A four-state model of the dipole moment μ_z of pyridazine, bounded by hand

Pyridazine, C₄H₄N₂, is the planar ring N–N–CH–CH–CH–CH, numbered 1 to 6 in that order. The ring atoms lie on a circle in the yz plane, with z pointing from its centre to the middle of N1–N2 and numbers increasing from +z towards +y, and outside bonds are radial. Its bonds, and their symmetric copies, are N1–N2 = 1.32, N2–C3 = 1.33, C3–C4 = 1.40, C4–C5 = 1.39 and C–H = 1.09 Å. Take the Coulomb Hamiltonian Ĥ of 6 π electrons (36 more are frozen) in 6 orbitals: π₁² π₂² π₃² of Hartree–Fock (RHF) in cc-pVDZ, and the 3 virtual π combinations closest to the STO-3G space. A is the dipole moment μ_z, Σqz over all charges q, about the centre of nuclear charge (in D).

Keep only the RHF determinant Φ and the normalized parts π₂ π₃ → π₄ π₅ of ĤΦ, π₃ → π₄ of AΦ and π₂² → π₄² of ĤΦ. In that order, rounding defines a finite model. With rows separated by semicolons, the energy above Φ's, in 0.01 Eh, is
H = [0, 10, 0, 9; 10, 78, 1, 0; 0, 1, 38, −1; 9, 0, −1, 67],
and A = −4.198 + 0.1B, with
B = [0, 0, 47, 0; 0, −14, 42, 0; 47, 42, 7, 0; 0, 0, 0, −43].
Enclose ⟨B⟩ in the lowest eigenvector ψ of H, whose eigenvalue is E₀. Bounds are rounded outwards.

The bounds on s² and 2sΔ, and the second proof's energy U, are rounded up before they are used. Widths and the percentage come from the printed numbers.

Without its first row and column, H has Gershgorin discs that start at 78 − 1 = 77, 38 − 1 − 1 = 36 and 67 − 1 = 66. By interlacing, its second eigenvalue is at least β = 36. The discs of B give −82 ≤ B ≤ 96. A trial vector with mean energy U and variance σ² is within an angle of ψ whose sine s obeys s² ≤ σ²/(σ² + (β − U)²). If B has mean b and variance Δ² in it, splitting ψ along and across it gives b − 2sΔ − s²(b + 82) ≤ ⟨B⟩ ≤ b + 2sΔ + s²(96 − b).

Φ itself has U = b = 0, σ² = 10² + 9² = 181 and Δ² = 47² = 2209. So s² ≤ 181/(181 + 36²) ≈ 0.123, 2sΔ ≤ 33.0, and ⟨B⟩ lies in [−44, 45].

First-order perturbation theory gives (1, −10/78, 0/38, −9/67), and 20 times that rounds to v = (20, −3, 0, −3). Then v·v = 418, Hv = (−57, −34, 0, −21) and Bv = (0, 42, 814, 129), so U = −975/418 ≈ −2.33254, σ² = 4846/418 − U² ≈ 6.1526, b = −513/418 ≈ −1.227 and Δ² = 681001/418 − b² ≈ 1628. So s² ≤ 6.1526/(6.1526 + 38.333²) ≈ 0.00417, 2sΔ ≤ 5.22, and ⟨B⟩ lies in [−7, 5].

Correcting each entry but the first by its residual over H_ii − U gives (20, −3 + 41/80.3, 0/40.3, −3 + 28/69.3), and 5 times that rounds to v = (100, −12, 0, −13). Then v·v = 10313, Hv = (−237, 64, 1, 29) and Bv = (0, 168, 4196, 559), so U = −24845/10313 ≈ −2.409095, σ² = 61107/10313 − U² ≈ 0.12150, b = −9283/10313 ≈ −0.900 and Δ² = 17947121/10313 − b² ≈ 1739. So s² ≤ 0.12150/(0.12150 + 38.409²) ≈ 8.24×10⁻⁵, 2sΔ ≤ 0.758, and ⟨B⟩ lies in [−1.7, −0.1].

A second proof needs no gap. If H + λB − L is positive, its mean in ψ gives λ⟨B⟩ ≥ L − E₀ ≥ L − U, with U = −2.409 from the last v. Each L is just under the lowest eigenvalue of H + λB, found numerically, at the best of 12 round λ of each sign. For λ = 0.005 and L = −2.4163 that matrix is [2.4163, 10, 0.235, 9; 10, 80.3463, 1.21, 0; 0.235, 1.21, 40.4513, −1; 9, 0, −1, 69.2013]. Eliminating from the last row up, exactly but shown rounded, leaves [1.2458, 10, 0.36506; 10, 80.3463, 1.21; 0.36506, 1.21, 40.43685], then [1.24251, 9.98908; 9.98908, 80.31009], and finally 1.24251 − 9.98908²/80.31009 ≈ 5×10⁻⁵. All pivots are positive, so ⟨B⟩ ≥ (−2.4163 + 2.409)/0.005 = −1.46.

For λ = −0.005 and L = −2.4071 that matrix is [2.4071, 10, −0.235, 9; 10, 80.4771, 0.79, 0; −0.235, 0.79, 40.3721, −1; 9, 0, −1, 69.6221]. Eliminating from the last row up, exactly but shown rounded, leaves [1.24368, 10, −0.10573; 10, 80.4771, 0.79; −0.10573, 0.79, 40.35774], then [1.2434, 10.00207; 10.00207, 80.46164], and finally 1.2434 − 10.00207²/80.46164 ≈ 6×10⁻⁵. All pivots are positive, so ⟨B⟩ ≤ (−2.4071 + 2.409)/(−0.005) = −0.38.

The second proof's interval is 1.5 times narrower than the first proof's best. Together they put ⟨B⟩ in [−1.46, −0.38], and this model's ⟨A⟩ in [−4.344, −4.236] D. Diagonalization (uncertified) gives E₀ = −2.4106, a second eigenvalue of 37.9 against β = 36, and ⟨B⟩ = −0.921, of whose size the width is 117%. With all ¹A₁ states of these orbitals, ⟨A⟩ would be −4.02; the bounds cover neither the truncation nor the rounding.